The mean radius and kinetic energy of hydrogen with Debye screening, for l = 2

One particle moves in the 3D continuum with H = −½∇² + V, where V = −exp(−r/50)/r. Its lowest state with angular momentum l = 2 is ψ, with energy E₀. Enclose the mean radius ⟨r⟩ and the kinetic energy ⟨T⟩, using trial functions that are r² exp(−κr) times a polynomial of n terms. Bounds are rounded outwards. Widths are taken from the printed bounds; other table entries, intermediate steps and diagnostics use unrounded values.

The bound τ is rounded up, except where it multiplies another number. The table's energies E and the margin after “within” are rounded up too.

The exponential is at most 1, so V ≥ −1/r, and the second l = 2 level is at least that Coulomb problem's, β = −1/32.

Take the radial trial function φ = g = r² exp(−r/3). Averages over the density g²r² are [rᵏ exp(−μr)] = (8/98415)(k + 6)!/(2/3 + μ)^(k + 7). Hφ = hg, with h = 1/r − 1/18 − exp(−r/50)/r. So E = [h] ≈ 1/9 − 1/18 − 0.09305381 ≈ −0.037498, and [h²] ≈ 2/135 − 1/81 + 1/324 − 0.02555878 + 0.01033931 + 0.01107049 ≈ 0.00140658, which before rounding leaves the variance σ² ≈ 4.6121×10⁻⁷. By Temple and Eckart, φ's angle to ψ has tan θ ≤ τ = σ/(β − E) = 0.00067913/0.0062483 ≈ 0.1087.

A small angle alone does not bound an unbounded A. But expanding ⟨ψ|A|φ⟩ about either state shows that their means differ by at most τ(Δ + Δ_ψ), where Δ and Δ_ψ are the standard deviations of A in φ and ψ. For A = r, φ has ⟨A⟩ = 21/2 = 10.5 and ⟨A²⟩ = 126, so Δ = 3.969. The gap limits ψ's spread: Aψ's excited part has the energy ½⟨A′²⟩, so Δ_ψ² ≤ ⟨A′²⟩/(2(β − E)) ≤ 8.946². So ⟨A⟩ ≤ 10.50 + 0.1087×(3.969 + 8.946) ≈ 11.91. From below, A ≥ 0 is enough (Weinhold): ⟨A⟩ ≥ ⟨ψ|A|φ⟩²/10.50 ≥ (10.50 − 0.1087×3.969)²/(10.50(1 + τ²)) ≈ 9.542.

Take A = T. For l = 2, the kinetic energy T obeys T/2 − 1/r ≥ −1/9, so T ≤ 2(H + 1/9). The error δ = φ − ψ cos θ has ‖δ‖² ≤ τ²/(1 + τ²) = 0.0117 and, by Temple, ⟨δ|H − E₀|δ⟩ = E − E₀ ≤ σ²/(β − E) = 7.382×10⁻⁵. So ⟨δ|T|δ⟩ ≤ 2(7.38×10⁻⁵ + 0.0117×0.07361) ≈ 0.0019. In φ, ⟨A⟩ = 1/18 ≈ 0.05556, and since √⟨A⟩ is a norm, cos θ √⟨A⟩ in ψ is within 0.0433 of 0.2357. That gives [0.0370, 0.0788].

Each row takes the round κ with the least τ, in a range set by a numerical estimate of ⟨r⟩, with round coefficients up to n = 2 and Ritz vectors beyond, all evaluated in exact rationals. The times leave out the search:
n | κ | ms | E | σ | τ | ⟨r⟩ in φ | in ψ | ⟨T⟩ in φ | in ψ
1 | 1/3 | 0.6 | −0.0374982 | 0.000679 | 0.109 | 10.50 | [9.5, 12.0] | 0.05556 | [0.0370, 0.0788]
2 | no smaller τ found | – | – | – | – | – | – | – | –
3 | 1/3 | 2 | −0.0375151 | 1.06×10⁻⁵ | 0.00169 | 10.703 | [10.689, 10.726] | 0.05371 | [0.05340, 0.05403]
4 | 1/3 | 4 | −0.0375151 | 6.89×10⁻⁶ | 0.00111 | 10.703 | [10.694, 10.718] | 0.05371 | [0.05351, 0.05392]
6 | 1/3 | 5 | −0.0375151 | 1.04×10⁻⁷ | 1.67×10⁻⁵ | 10.70332 | [10.70318, 10.70354] | 0.0537138 | [0.0537107, 0.0537169]

The last intervals are 0.0034% and 0.012% of their middles wide. Finite differences (uncertified) give ⟨r⟩ = 10.70 and ⟨T⟩ = 0.05371, and the rest of the spectrum from −0.0149, so β keeps 28% of the gap. The worked φ's true tan θ is 0.026, against 0.11. For ⟨r⟩, the true Δ_ψ is 4.08, against the last row's bound of 8.94.